Barta bounds for the 7hδ level of NBe¹⁰⁺ at R = 6

An electron in ℝ³ has H = −½Δ − 7/r_A − 4/r_B in atomic units, with A and B fixed 6 apart. With ξ = (r_A+r_B)/6 and η = (r_B−r_A)/6, 7hδ is ρ²e^(2iφ)f(ξ)g(η), in cylindrical ρ and φ, where f has one node and g has 3 nodes. We enclose its energy E without any integral.

Bounds are rounded outwards (lower ones down, upper ones up). Gaps come from the printed bounds.

For E = −(1/18)p², 2r_Ar_B(H−E) acts on fg as the sum of
X = −(ξ²−1)∂² − 6ξ∂ + p²(ξ²−1) − 66ξ and Y = −(1−η²)∂² + 6η∂ + p²(1−η²) − 18η.
X's second eigenvalue α and Y's fourth β grow with p and cancel at 7hδ, so α + β ≥ 0 at some p proves E ≥ −(1/18)p². Barta's inequality, applied between the nodes, keeps them within the ranges of Xf/f and Yg/g for trial functions with the right numbers of nodes. These ratios have poles unless Xf and Yg vanish at the nodes.

From below, take p = 4.755, t = (ξ−1)/(ξ+1) in [0,1), and f = (ξ+1)^(3.95) e^(−4.755ξ)h(t). Then Xf/f has the term (9.51×6.95 − 66)ξ ≥ 0.0945, and the rest is −49.4145 − 23.5025t − [t(1−t)²h″ + (3 − 13.12t − 8.9t²)h′]/h. Put h = (t−0.213)exp(∫v dt) with v ≈ 0.7517, which makes Xf vanish at 0.213. That makes the rest
−37.5852 − 2.6183t + 6.3171t² − 0.5651t³,
whose turning and end values are −37.5852 at t = 0, −37.8617 at 0.21 and −34.4514 at 1. Adding the ξ term's 0.0945, α ≥ −37.768.
Put g = (η+0.4)(η−0.33)(η−0.77)exp(∫v dη) with v = ℓ + (η+0.4)(η−0.33)(η−0.77)(−0.09), where ℓ ≈ 1.5149 + 1.6410η − 0.3905η² has the least degree that makes Yg vanish at −0.4, 0.33 and 0.77. Then Yg/g = 22.6100 − 18η − 22.6100η² − (1−η²)(3.9249 + 4.3370η + 1.4916η² − 1.3569η³ − 0.1911η⁴ + 0.0590η⁵ + 0.0081η⁶) + 6η(1.5057 + 1.6577η − 0.3275η² − 0.09η³) − (−19.2820 − 12.8046η − 9.8725η² + 2.0912η³ + 0.54η⁴), the last bracket coming from differentiating the factor (η+0.4)(η−0.33)(η−0.77). That is
37.9672 − 0.4980η − 0.3581η² + 1.6374η³ + 0.6027η⁴ − 1.4159η⁵ − 0.1992η⁶ + 0.0590η⁷ + 0.0081η⁸,
whose turning and end values are 38.2382 at η = −1, 37.9316 at −0.73, 38.0487 at −0.28, 37.8154 at 0.41, 37.9244 at 0.83 and 37.8031 at 1. So β ≥ 37.803, α + β ≥ 0.035, and E ≥ −(1/18)(4.755)² ≥ −1.2562. Here and below, coefficients are shown rounded, but each step and value uses the exact ones.

From above, take p = 4.705, and f = (ξ+1)^(4.0138) e^(−4.705ξ)h(t). Then Xf/f has the term (9.41×7.0138 − 66)ξ ≤ −0.000142, and the rest is −49.8113 − 24.1382t − [t(1−t)²h″ + (3 − 12.7924t − 9.0276t²)h′]/h. Put h = (t−0.21522)exp(∫v dt) with v ≈ 0.6463, which makes Xf vanish at 0.21522. That makes the rest
−37.8110 − 4.9534t + 5.3774t² − 0.4177t³,
whose turning and end values are −37.8110 at t = 0, −38.9962 at 0.49 and −37.8047 at 1. Adding the ξ term's −0.000142, α ≤ −37.804.
Put g = (η+0.3972)(η−0.3297)(η−0.7692)exp(∫v dη) with v = ℓ + (η+0.3972)(η−0.3297)(η−0.7692)(−0.13), where ℓ ≈ 1.5230 + 1.6108η − 0.4113η² has the least degree that makes Yg vanish at −0.3972, 0.3297 and 0.7692. Then Yg/g = 22.1370 − 18η − 22.1370η² − (1−η²)(3.9143 + 4.2959η + 1.3153η² − 1.4391η³ − 0.3225η⁴ + 0.0832η⁵ + 0.0169η⁶) + 6η(1.5099 + 1.6346η − 0.3201η² − 0.13η³) − (−19.4143 − 12.7956η − 9.9153η² + 2.1032η³ + 0.78η⁴)
= 37.6370 − 0.4411η + 0.1850η² + 1.7111η³ + 0.0778η⁴ − 1.5223η⁵ − 0.3394η⁶ + 0.0832η⁷ + 0.0169η⁸,
whose turning and end values are 37.7465 at η = −1, 37.6588 at −0.82, 37.7500 at −0.38, 37.5632 at 0.27, 37.7484 at 0.76 and 37.4082 at 1. So β ≤ 37.751, α + β ≤ −0.053, and E ≤ −(1/18)(4.705)² ≤ −1.229.

At p = 4.755, α's floor −37.768 becomes −46.74 with the node 0.213 at 0.203 and −39.98 with the node 0.213 at 0.223. At p = 4.755, β's floor 37.803 becomes 35.82 with the node −0.4 at −0.45, 30.39 with the node −0.4 at −0.35, 26.02 with the node 0.33 at 0.28, 30.57 with the node 0.33 at 0.38, 11.87 with the node 0.77 at 0.72, 18.02 with the node 0.77 at 0.82 and 37.755 without the coefficient −0.09. Without (ξ+1)^(3.95), Xf/f would fall like −37.47ξ and give no bound.

Tuning p, the nodes and the polynomials in the two exponents, of the listed degrees in t and η, gives these bounds on E. It starts from a fit to the finite-difference results below. The slack is how far the floors lie under α and β at the true p.
degrees | lower | upper | gap/(−E) | slack under α, β | time
1, 3 | −1.255 | −1.227 | 2.2% | 0.1, 0.1 | 70 ms
1, 4 | −1.253 | −1.231 | 1.8% | 0.1, 0.07 | 70 ms
2, 5 | −1.24942 | −1.24842 | 0.080% | 0.03, 0.005 | 70 ms
2, 6 | −1.24941 | −1.24844 | 0.078% | 0.03, 0.005 | 80 ms
3, 7 | −1.248731 | −1.248645 | 0.0069% | 0.0003, 0.0006 | 90 ms
4, 9 | −1.2487139 | −1.2487088 | 0.00041% | 6×10⁻⁵, 4×10⁻⁵ | 0.2 s
5, 11 | −1.24871184 | −1.24871144 | 3.2×10⁻⁵% | 3×10⁻⁶, 5×10⁻⁶ | 0.2 s

Finite differences, uncertified, give E ≈ −1.24871 and α = −β ≈ −37.86, with f vanishing at t ≈ 0.214 and g vanishing at η ≈ −0.398, 0.331 and 0.770.